Ten quantum particles joined as a tree with four leaves: bounds from springs

Ten distinguishable particles of mass 1 move in the two-dimensional continuum at zero total momentum. They are bonded along 1–2, 1–3, 1–6, 2–7, 3–4, 4–5, 7–8, 7–10, 8–9, and H = Σpᵢ²/2mᵢ + Σ_bonds v(r), with ħ = 1. Bound the ground-state energy E for v = −1/r and v = r⁴.

Bounds are rounded outwards (lower ones down, upper ones up), and the constants in their formulas in the safe direction. Percentages come from the printed numbers.

If the kinetic energy is at least Σap², with each p conjugate to its bond, then E is at least the sum of the lowest levels e(a) of ap² + v. The naive split divides each particle's 1/2m equally among its bonds. Any springs kr²/2 on the bonds give a split that wastes nothing: if their ground state has ⟨r²⟩ = D on a bond, then a = kD²/2 and p = Σₗ⟨rₗ·r⟩pₗ/⟨r²⟩ (optimized Hall–Post). In the tables D, a and e are rounded down in turn, and sums count each bond of a row. For k = 1 the normal modes' z = ω² solve z⁹ − 18z⁸ + 134z⁷ − 536z⁶ + 1254z⁵ − 1752z⁴ + 1432z³ − 642z² + 138z − 10 = 0, and are 0.138, 0.426, 0.632, 1.33, 1.58, 2.34, 3.02, 3.99, 4.53, so Σω = ΣD ≈ 11.6.
bonds | naive a | D | a
1–2 | 1/6 + 1/4 = 5/12 | 1.23565 | 0.76341
1–3 | 1/6 + 1/4 = 5/12 | 1.24443 | 0.77430
1–6 | 1/6 + 1/2 = 2/3 | 1.32459 | 0.87726
2–7 | 1/4 + 1/6 = 5/12 | 1.23715 | 0.76527
3–4 | 1/4 + 1/4 = 1/2 | 1.28945 | 0.83134
4–5 | 1/4 + 1/2 = 3/4 | 1.35756 | 0.92148
7–8 | 1/6 + 1/4 = 5/12 | 1.25703 | 0.79006
7–10 | 1/6 + 1/2 = 2/3 | 1.32514 | 0.87799
8–9 | 1/4 + 1/2 = 3/4 | 1.35535 | 0.91848

For v = −1/r, scaling gives e(a) = −1/a. The best springs obey k ∝ 1/D^(3/2), solved by iteration (0.1 s) and rounded.
bond | naive e | e at k = 1 | tuned k | D | a | e
1–2 | −2.4000 | −1.3100 | 1 | 1.2456 | 0.7757 | −1.2892
1–3 | −2.4000 | −1.2915 | 0.95 | 1.2877 | 0.7876 | −1.2697
1–6 | −1.5000 | −1.1400 | 0.73 | 1.5350 | 0.8600 | −1.1628
2–7 | −2.4000 | −1.3068 | 0.99 | 1.2534 | 0.7776 | −1.2861
3–4 | −2.0000 | −1.2029 | 0.81 | 1.4338 | 0.8325 | −1.2013
4–5 | −1.3334 | −1.0853 | 0.62 | 1.7114 | 0.9079 | −1.1015
7–8 | −2.4000 | −1.2658 | 0.9 | 1.3371 | 0.8045 | −1.2431
7–10 | −1.5000 | −1.1390 | 0.73 | 1.5375 | 0.8628 | −1.1591
8–9 | −1.3334 | −1.0888 | 0.64 | 1.6784 | 0.9014 | −1.1094
Summing over bonds gives E ≥ −17.2668 (naive), −10.8301 (k = 1) and −10.8222 (tuned k). Parabolas α + 0.268 kr²/2 that touch v lie above it, so envelope theory gives Σα + Σω ≤ −8.1165 + 10.4532 × √0.268, and E ≤ −2.7050. A Gaussian with variances sD has ⟨H⟩ ≤ 2.6133/s − 9.4251/√s, so E ≤ −8.4981 at s = 0.308. Write it as exp(−ρ²/4s). Any function of this hyperradius ρ sees at most −0.58074∇² − 38.293/ρ in 18 dimensions, the operator that reproduces those terms, so E ≤ −8.7369. On a tree, a product of two-body ground states has no cross terms, so E ≤ 9 e(1) ≤ −9.0000.
Thus −10.8222 ≤ E ≤ −9.0000. Relative to the best upper bound, the three splits fall short by 92%, 20% and 20%, and the envelope misses by 70%. Tuning the springs closes under 1% of the gap left at k = 1.

For v = r⁴, scaling gives e(a) ≥ 2.34482 a^(2/3). The best springs obey k ∝ D, solved by iteration (0.1 s) and rounded.
bond | naive e | e at k = 1 | tuned k | D | a | e
1–2 | 1.308 | 1.9586 | 0.94 | 1.27332 | 0.76203 | 1.9562
1–3 | 1.308 | 1.9771 | 0.94 | 1.28121 | 0.77150 | 1.9724
1–6 | 1.789 | 2.1487 | 0.98 | 1.33986 | 0.87966 | 2.1527
2–7 | 1.308 | 1.9617 | 0.94 | 1.27461 | 0.76357 | 1.9588
3–4 | 1.477 | 2.0731 | 0.97 | 1.30963 | 0.83183 | 2.0739
4–5 | 1.935 | 2.2204 | 1 | 1.35866 | 0.92297 | 2.2228
7–8 | 1.308 | 2.0039 | 0.95 | 1.28770 | 0.78763 | 1.9998
7–10 | 1.789 | 2.1499 | 0.98 | 1.34017 | 0.88006 | 2.1533
8–9 | 1.935 | 2.2155 | 1 | 1.35710 | 0.92086 | 2.2194
Summing over bonds gives E ≥ 14.157 (naive), 18.7089 (k = 1) and 18.7093 (tuned k). Parabolas α + 3.09 kr²/2 that touch v lie below it, so envelope theory gives Σα + Σω ≥ −5.022 + 11.435 × √3.09, and E ≥ 15.078. A Gaussian with variances sD has ⟨H⟩ ≤ 2.8589/s + 124.32 s², so E ≤ 19.000 at s = 0.226. Functions of its hyperradius see at most −0.63532∇² + 0.34534 ρ⁴ in 18 dimensions, so E ≤ 18.938. On a tree, a product of two-body ground states has no cross terms, so E ≤ 9 e(1) ≤ 21.104, as e(1) ≤ 2.34483.
Thus 18.7093 ≤ E ≤ 18.938. Relative to the best upper bound, the three splits fall short by 25%, 1.2% and 1.2%, and the envelope misses by 20%. Tuning the springs closes under 1% of the gap left at k = 1.